Weighted clusters for the spin-1/2 Heisenberg model on a four-coordinated trigonal net, J = (1, 0.5)

Spins 1/2 sit on an infinite four-coordinated trigonal net. Its 3D cell has six sites (A1 to A6), and A4(1,0,0) is A4 shifted by (1,0,0) cells. Each cell's twelve bonds form two symmetry classes:
class 1, J₁ = 1: A1–A5, A1–A6, A2–A3, A2–A4(1,0,0), A3–A4, A5–A6(−1,0,0) (making chains)
class 2, J₂ = 0.5: A1–A2, A1–A2(0,0,1), A3–A6(0,−1,0), A3–A6(−1,0,−1), A4–A5, A4–A5(0,−1,0) (making chains)
H = Σ J Sᵢ·Sⱼ counts each bond once, with ħ = 1. Bound the ground-state energy per site, e.

Bounds are rounded outwards (lower ones down, upper ones up). Unless stated otherwise, gaps and percentages come from the printed numbers.

Let c₁, c₂ be the means of ⟨S·S⟩ over each class. Then e = c₁ + 0.5 c₂. Adding angular momenta shows 2c₁ + c₂ ≥ −5/4 on a three-arm star (A1, A2, A5, A6). Multiplying by 0.5 gives e ≥ −0.6250.

Any state bounds e from above. These repeat a unit along the given cell vectors, perhaps with commuting or disjoint gates on top, so that interval arithmetic can evaluate them on the infinite lattice.
optimized unit | repeated by | e ≤
24 unentangled spins | (1,1,−1) (1,−1,1) (1,−1,−1) | −0.2767
twelve spins with 24 commuting gates exp(−iθSᶻSᶻ), one a bond, in local axes | (1,0,−1) (1,−1,1) (0,1,0) | −0.4171
two 12-site clusters | (2,−1,0) (1,−1,2) (0,1,0) | −0.4233
one 12-site cluster joined by three 4-site gates | (1,0,−1) (1,−1,1) (0,1,0) | −0.4444

For Anderson's cluster bound, spread one cell's total couplings, 6 for c₁ and 3 for c₂, over the matching terms in a cluster, to make an operator W. Averaged over its symmetry copies, ⟨W⟩ = 6e in the ground state, so e ≥ λ/6 for its lowest eigenvalue λ. The weights can be tuned, and other terms added with weights that cancel over equivalent places, since neither changes that average. These are five of 46 clusters tried with tuned weights, each the best trade-off of bound and simplicity in its size range, except V, picked as a weaker contrast:
I, A1 with two of its four neighbours and two further sites: A1, A5, A6, A3(0,1,0), A4(0,1,0)
II, A1 with two of its four neighbours and four further sites: A1, A5, A6, A3(0,1,0), A4(0,1,0), A5(1,0,0), A6(−1,0,0)
III, A1 with its four neighbours and six further sites: A1, A5, A6, A2, A2(0,0,1), A5(1,0,0), A6(−1,0,0), A3(0,0,1), A4(1,0,0), A3(0,1,0), A4(0,1,0)
IV, a class-1 bond with its six neighbours and five further sites: A1, A5, A2, A4, A3, A6, A6(−1,0,0), A2(0,0,1), A4(0,1,0), A3(0,1,0), A3(0,0,1), A1(−1,0,0), A5(1,0,0)
V, a 9-site ring with four of its 18 neighbours: A1, A5, A4(0,1,0), A5(0,1,0), A6(−1,1,0), A3(0,1,1), A6(0,0,1), A1(0,0,1), A2(0,0,1), A6, A3(0,1,0), A3(0,0,1), A6(−1,0,0)

The table has certified lower bounds on e, with the number of free weights in brackets. The gap is from a row's best bound to the best trial state's energy, relative to that energy's magnitude, 0.4444.
cluster | sites | bonds by class | equal weights | tuned weights | added pair terms | added four-site terms | gap | seconds
I | 5 | 3+2 | −0.6061 | −0.5753 (1) | none free | none free | 29% | <0.1
II | 7 | 5+2 | −0.5863 | −0.5519 (2) | −0.5251 (4) | none free | 18% | <0.1
III | 11 | 7+6 | −0.6157 | −0.5229 (5) | −0.5006 (14) | −0.4969 (110) | 12% | 6
IV | 13 | 9+6 | −0.5818 | −0.5151 (6) | −0.4936 (22) | not run | 11% | 2
V | 13 | 7+8 | −0.6847 | −0.5515 (6) | −0.5341 (21) | not run | 20% | 2
On IV, tuned weights close 49% of the gap from −0.5818 and added pair terms 16%. The 11 sites of III beat the 13 of V by 0.0372.

Number the sites of IV from 1 to 13. Each row's terms share its weight evenly.
for | terms | equal weight | mean in a ground state of that W | tuned weight
c₁ | 1–2 | 2/3 | 0.033 | 1.95
c₁ | 1–6, 2–7 | 4/3 | −0.341 | 2.36
c₁ | 3–5, 4–5 | 4/3 | −0.432 | 0.6
c₁ | 6–13, 7–12 | 4/3 | −0.571 | 0.66
c₁ | 8–11, 9–10 | 4/3 | −0.620 | 0.43
c₂ | 1–3, 2–4 | 1 | −0.425 | 1.13
c₂ | 1–8, 2–9 | 1 | −0.280 | 1.06
c₂ | 6–10, 7–11 | 1 | −0.188 | 0.81
Equal weights let c₁ be −0.620 on 8–11 but 0.033 on the equivalent 1–2. Tuning gives these two terms the weights 0.22 and 2.0, and both means become −0.407 in a mixture of the tuned W's lowest states. For total Sᶻ = 1/2, 3/2, 5/2, 7/2, 9/2, W's lowest levels are −3.0907, −3.0329, −2.8665, −2.5298, −2.0847, and no other sector goes below the least of them. With these rounded weights, interval Cholesky factorization proves W ≥ −3.0908, so e ≥ −0.5152. The table's −0.5151 comes from a separate certificate, with the weights tuned to seven decimals.

That optimum still tells apart operators that the lattice makes equivalent. Added terms equalize the sets (a), (b) and (c) in turn, each the best of up to four tried, using ten of the 16 further free weights.
set | added terms | mean just before its turn | weight
(a) | S·S on 1–4, 2–3 | 0.080 | 0.21
(a) | S·S on 1–11, 2–10 | 0.030 | −0.24
(a) | S·S on 3–13, 4–12 | −0.222 | −0.34
(a) | S·S on 6–8, 7–9 | 0.161 | 0.51
(a) | S·S on 6–9, 7–8 | −0.019 | −0.3
(a) | S·S on 10–13, 11–12 | 0.182 | 0.16
(b) | S·S on 1–5, 2–5 | 0.039 | −0.11
(b) | S·S on 1–9, 2–8 | 0.045 | 0.05
(b) | S·S on 1–10, 2–11 | 0.029 | −0.21
(b) | S·S on 3–6, 4–7 | 0.055 | 0.27
(c) | S·S on 1–7, 2–6 | 0.179 | 0.61
(c) | S·S on 1–13, 2–12 | 0.170 | −0.57
(c) | S·S on 3–4 | 0.153 | −0.04
The eight earlier weights are now 2.43, 2.93, 0.04, 0.55, 0.05, 1.33, 1.25, 0.42. With this rounding, W ≥ −2.9630, so e ≥ −0.4939, a gain of 0.0213. With unrounded weights, the three steps bring 95%, 2% and 2% of the gain (99% in all, owing to rounding). The table's −0.4936 comes from a separate certificate, with all 22 free weights tuned to seven decimals.

The best lower bound is the table's entry for IV with added pair terms, whose certificate isn't printed. So −0.4936 ≤ e ≤ −0.4444, which is 0.1677 to 0.2169 below the unentangled state's −0.2767. Diagonalizing 18 sites with periods (1,1,−1) (1,0,1) (1,−1,0) gives an uncertified −0.4507.
uncertified mean | optimum of cluster IV | best trial state | difference × coefficient in e
c₁ | −0.4315 | −0.4266 | 0.0049
c₂ | −0.1239 | −0.0356 | 0.0442
The last column adds up to 0.0491, which differs from cluster IV's gap of 0.0492 owing to rounding.

Retuning cluster IV, without added terms, at other values of J₂ gives these bounds, beside its uncertified means:
J₂ | e ≥ | c₁ | c₂
−0.1 | −0.4693 | −0.47 | 0.04
0.1 | −0.4694 | −0.47 | −0.04
0.3 | −0.4845 | −0.45 | −0.11
0.7 | −0.5708 | −0.35 | −0.31
0.9 | −0.6380 | −0.32 | −0.36
1.3 | −0.7978 | −0.24 | −0.43
Used as a trial state at another J₂, the original ground state has energy e + (c₂)(J₂ − 0.5), which can't be below that row's bound. Since e ≤ −0.4444, J₂ = 1.3 gives c₂ ≥ (−0.7978 + 0.4444)/0.8 ≥ −0.442 and J₂ = −0.1 gives c₂ ≤ (−0.4693 + 0.4444)/(−0.6) ≤ 0.042.